Temple's bound for an excited level of H₈⁷⁺ as a piece of the simple cubic lattice

Nuclei 1–8, each of charge 1, are fixed at (0,0,0), (0,0,1), (0,1,1), (0,1,2), (1,0,1), (1,0,2), (1,1,2) and (1,1,3), in units of 1.5. An electron in ℝ³, at distances r₁, …, r₈ from them, has H = −½Δ − 1/r₁ − … − 1/r₈ in atomic units. We enclose the lowest level E that transforms like x−y under C₂h, about the centroid, from a trial function's mean ⟨H⟩ and variance σ².

Bounds are rounded outwards (lower ones down, upper ones up), and gaps come from the printed numbers. Each basis's ⟨H⟩ and Eckart's numerator are rounded up, and ρ and Eckart's denominator down.

The point group C₂h makes the sites within {1,8}, {2,7} and {3–6} equivalent. The distances, which the sums use unrounded, are
site | to 1 | to 2 | to 3 | to 4 | to 5 | to 6 | to 7 | to 8 | others' charge/distance, summed
1 | 0 | 1.5 | 2.12 | 3.35 | 2.12 | 3.35 | 3.67 | 4.97 | 2.68
2 | 1.5 | 0 | 1.5 | 2.12 | 1.5 | 2.12 | 2.60 | 3.67 | 3.60
3 | 2.12 | 1.5 | 0 | 1.5 | 2.12 | 2.60 | 2.12 | 3.35 | 3.43

All trial functions below have E's symmetry. If ρ is at most the next level of that symmetry, then ⟨(H−E)(H−ρ)⟩ ≥ 0, so E ≥ ⟨H⟩ − σ²/(ρ − ⟨H⟩) once ⟨H⟩ < ρ. Birman–Schwinger with N Sturmian shells on each of the 8 sites and a bounded tail certifies these floors under the first three such levels:
N | lowest | second | third | time
2 | −5.67 | −4.25 | −4.14 | 20 ms
4 | −3.83 | −2.37 | −2.18 | 30 ms
6 | −3.69 | −2.12 | −1.95 | 60 ms
8 | −3.67 | −2.09 | −1.92 | 0.2 s
12 | −3.661 | −2.082 | −1.909 | 3.0 s
So take ρ = −2.09.

As a first trial function u, add up
2e^(−0.25rᵢ²) + 10e^(−1.2rᵢ²) + 3e^(−8rᵢ²) for i = 3,4, and its negative for i = 5,6.
With T = −½Δ and V = T − H, normalized u has ⟨T⟩ = 1.29, ⟨V⟩ = 4.87, ‖Tu‖² = 3.503, 2⟨Tu,Vu⟩ = 16.238 and ⟨V²⟩ = 26.201. So ⟨H⟩ is in [−3.58, −3.57] and σ² = ‖Hu‖² − ⟨H⟩² ≈ 3.503 − 16.238 + 26.201 − 12.803, from unrounded integrals, is at most 0.664, which gives E ≥ −3.58 − 0.664/1.48 ≥ −4.03.

Now give each site Gaussians with exponents 0.025×2.5ʲ, j = 0–32 for s, 0–16 for p, 0–7 for d and 2–5 for f, and keep their combinations of that symmetry; the interval integrals take 24 s. Temple uses the Ritz vector, and Lehmann's bound is Temple's maximized over the basis, which grows in j or in angular momentum, whichever gives the smaller σ². The split is the percentage of σ² within 0.08 of a site, from 0.08 to 0.8, and beyond 0.8 (uncertified).
basis | size | ⟨H⟩ | σ² ≤ | split | Temple | Lehmann | its gap/(−E)
s, j≤4 | 5 | −3.570 | 0.924 | 37/51/12 | −4.20 | −3.92 | 9.6%
s, j≤7 | 8 | −3.603 | 0.510 | 62/23/15 | −3.95 | −3.81 | 5.7%
s, j≤11 | 12 | −3.604 | 0.232 | 30/36/34 | −3.76 | −3.71 | 2.9%
sp, j≤11 | 72 | −3.6561 | 0.0687 | 89/5/6 | −3.700 | −3.687 | 0.84%
sp, j≤16 | 102 | −3.65617 | 0.0139 | 46/26/28 | −3.6651 | −3.6631 | 0.19%
spd, j≤16 | 174 | −3.65706 | 0.00650 | 95/2/3 | −3.6613 | −3.6609 | 0.11%
spd, j≤21 | 179 | −3.657065 | 0.000956 | 68/16/16 | −3.65768 | −3.65763 | 0.015%
spd, j≤26 | 184 | −3.657065 | 0.000385 | 20/40/40 | −3.65732 | −3.65728 | 0.0059%
spdf, j≤26 | 236 | −3.6570848 | 8.45×10⁻⁵ | 77/13/10 | −3.657139 | −3.657136 | 0.0014%
spdf, j≤32 | 242 | −3.6570848 | 2.49×10⁻⁵ | 20/44/36 | −3.657101 | −3.657099 | 0.00039%
In the last row Temple's bound is 2.49×10⁻⁵/1.57 ≈ 1.6×10⁻⁵ under ⟨H⟩, and beats the Sturmian floor −3.661.

Raising the top exponent from 58208 to 5.7×10⁶ divides σ² by 6.8 and lifts Temple's bound by 0.0036, while the unrounded ⟨H⟩ moves by 4×10⁻⁹. In the row s, j≤4, Lehmann's vector cuts Temple's error, measured from −3.6570848, 2.1-fold although only 58% of it is the wanted state; 30% is the last row's second Ritz state, at −2.08.

Leaving out some of the 242 functions moves the two unrounded bounds as follows:
left out | ⟨H⟩ rises by | Lehmann falls by
j>11 | 3.8×10⁻⁶ | 0.024
exponents up to 0.0625 | 7.9×10⁻⁸ | 2.5×10⁻⁷
p | 0.00091 | 0.0057
d | 0.00044 | 0.0016
f | 1.9×10⁻⁵ | 0.00014
those on {1,8} | 2.4×10⁻⁵ | 0.00011
those on {2,7} | 0.00023 | 0.0023
those on {3–6} | 0.059 | 0.12

The second level's floor from N = 2, −4.25, is under E itself and can't serve as ρ. With ρ = −2.37 from N = 4, Temple's last gap would be 1.9×10⁻⁵ in place of 1.6×10⁻⁵. Lehmann's method with two levels under ρ = −1.91 gives E ≥ −3.657098. Its floor for the second level of this symmetry, with the second Ritz value, puts that level in [−2.08036, −2.08017], which is [1.57672, 1.57693] above E. By Eckart's inequality, at most (⟨H⟩ − E)/(ρ − E) ≤ 1.4×10⁻⁵/1.56 ≤ 9.0×10⁻⁶ of the last Ritz vector's squared norm lies outside the true state. Altogether −3.657098 ≤ E ≤ −3.6570848.